³⁶Cl in the s1/2–d3/2–f7/2 shell model with a surface delta force, spin 2

³⁶Cl is modelled as three protons and five neutrons outside an inert ²⁸Si core, in the finite basis of the orbits 1s1/2, 0d3/2 and 0f7/2 at ε = 0, 1.3 and 3.6 MeV. They interact only through the surface delta force −4πA δ(Ω₁₂), with all radial integrals set to 1 and A = 1.2 MeV for pairs of isospin 0 and 0.7 MeV for isospin 1. Bound E, the lowest of the 6,074 levels with spin I = 2 and either parity.

Bounds are rounded outwards (lower ones down, upper ones up). Gaps come from the printed numbers.

Some diagonal elements of the interaction V, in MeV:
d3/2–d3/2, J = 0…3: −1.40, −1.44, −0.28, −1.44
d3/2–f7/2, J = 2…5: −4.11, −1.37, −0.91, −1.75 (T = 0) and 0, −0.27, 0, −0.85 (T = 1)
f7/2–f7/2, J = 0…7: −2.80, −2.51, −0.67, −1.18, −0.33, −1.13, −0.16, −1.96
Between J = 0 pairs in s1/2, d3/2, f7/2, V ≈ [−0.70, −0.99, −1.40; −0.99, −1.40, −1.98; −1.40, −1.98, −2.80].

Average over all determinants of protons (s1/2)² (d3/2)¹, neutrons (s1/2)² (d3/2)³. Pair counts times means of the unrounded V, isospin 0 then 1, are 3·(−1.2000) + 3·(−0.7000) for s1/2–s1/2, 4·(−1.8000) + 12·(−0.3500) for s1/2–d3/2 and 1.875·(−1.4400) + 4.125·(−0.4667) for d3/2–d3/2. With Σε = 5.2, this centroid, taken without regard to spin, is −16.53.

H is the sum over 28 pairs of V + (ε₁ + ε₂)/7, whose lowest eigenvalues, with their (J, T), are at least −4.903 (1⁺, 0), −4.241 (0⁺, 1), −3.415 (2⁻, 0) and −2.640 (4⁻, 0). So E ≥ 28·(−4.903) ≥ −137.29. By Yang's bound one pair state holds at most 8·22/(2·28) = 22/7 pairs, so filling the multiplets gives E ≥ (66/7)·(−4.903) + (66/7)·(−4.241) + (64/7)·(−3.415) ≥ −117.44.

Minimizing ⟨H⟩ over two-body density matrices that obey necessary conditions gives a lower bound. Coupled to good angular momentum, the matrix has 47 entries, with ⟨I²⟩ = 6 (which fixes the spin only on average) and ⟨T²⟩ ≥ 2. D, Q and G require ⟨O†O⟩ ≥ 0 for O = aa, a†a† and a†a, and T1 and T2 require ⟨O†O + OO†⟩ ≥ 0 for a†a†a† and a†a†a, in blocks labelled by the rank, parity and isospin of O. Where a row's optimum clearly violates a block not yet imposed, one is named. The last row gives up isospin averaging, to fix exactly Z = 3 valence protons.
conditions | blocks, largest size | E ≥ | gap | violated eigenvalue | time
D | 18, 4 | −90.37 | 943% | G(1⁺, 0): −2.7 | 30 ms
DQ | 36, 4 | −90.37 | 943% | G(1⁺, 0): −2.7 | 40 ms
DG | 42, 5 | −37.49 | 196% | T2(3/2⁺, 1/2): −0.25 | 60 ms
DQG | 60, 5 | −37.49 | 196% | T2(3/2⁺, 1/2): −0.25 | 70 ms
+T1 | 93, 13 | −37.39 | 195% | T2(1/2⁺, 1/2): −0.23 | 0.2 s
+T2 | 132, 38 | −30.60 | 99% | – | 0.5 s
+sharp Z | 144, 76 | −27.96 | 61% | – | 4 s
From above, diagonalization in the better parity sector (28,698 states, 2 s) gives −23.61. So −27.96 ≤ E ≤ −23.61 MeV, with the lower bound from the +sharp Z row, whose own certificate isn't printed. Gaps to that upper bound are shares of 7.08 MeV, the trial state's gain below the centroid.

In the trial state, the DQG certificate's squares make up its gap of 13.88 MeV (G 79%, D 21%). Of its 24 G blocks, these matter most. Listed, from unrounded values, are the lowest eigenvalue at the DQ optimum, the MeV lost if the block is dropped, its squares' value in the trial state, and the main transitions in its leading square (where that is well determined).
block | eigenvalue | loss | value | transitions
(1⁺, 0) | −2.71 | 3.4 | 1.66 | 34% d3/2→d3/2, 32% d3/2→s1/2, 18% s1/2→s1/2
(1⁺, 1) | −0.71 | 3.0 | 3.18 | 45% f7/2→f7/2, 25% d3/2→d3/2, 16% d3/2→s1/2
(3⁺, 0) | −1.50 | 2.0 | 0.29 | 100% f7/2→f7/2
(2⁻, 1) | −0.16 | 1.0 | 2.31 | 71% f7/2→d3/2, 29% d3/2→f7/2
(3⁻, 0) | −1.12 | 0.51 | 0.30 | 38% f7/2→s1/2, 30% f7/2→d3/2, 20% s1/2→f7/2
(4⁻, 1) | −0.19 | 0.46 | 1.98 | 68% f7/2→s1/2, 17% s1/2→f7/2, 9% f7/2→d3/2
(2⁺, 0) | −2.04 | 0.22 | 0.27 | 67% d3/2→s1/2, 32% s1/2→d3/2
(0⁺, 0) | 1.79 | 0.20 | 0.68 | –

The orbits' occupations (uncertified), and the number of pairs in the fullest J = 0 isotriplet:
optimum | s1/2 | d3/2 | f7/2 | pairs
DQ | 2.01 | 2.40 | 3.58 | 19.00
DQG | 1.87 | 2.89 | 3.24 | 1.95
+T1 | 1.81 | 2.85 | 3.33 | 2.02
+T2 | 2.63 | 3.06 | 2.30 | 2.20
diagonalization | 2.81 | 3.71 | 1.48 | 1.98

With ⟨H⟩ ≤ −23.61 added, the last rung proves that the lowest state has, on average, 0.52 to 3.85 nucleons in s1/2, 1.04 to 5.67 in d3/2 and 0.38 to 4.74 in f7/2. So s1/2 holds at least 0.15 fewer than the 4 of simple filling.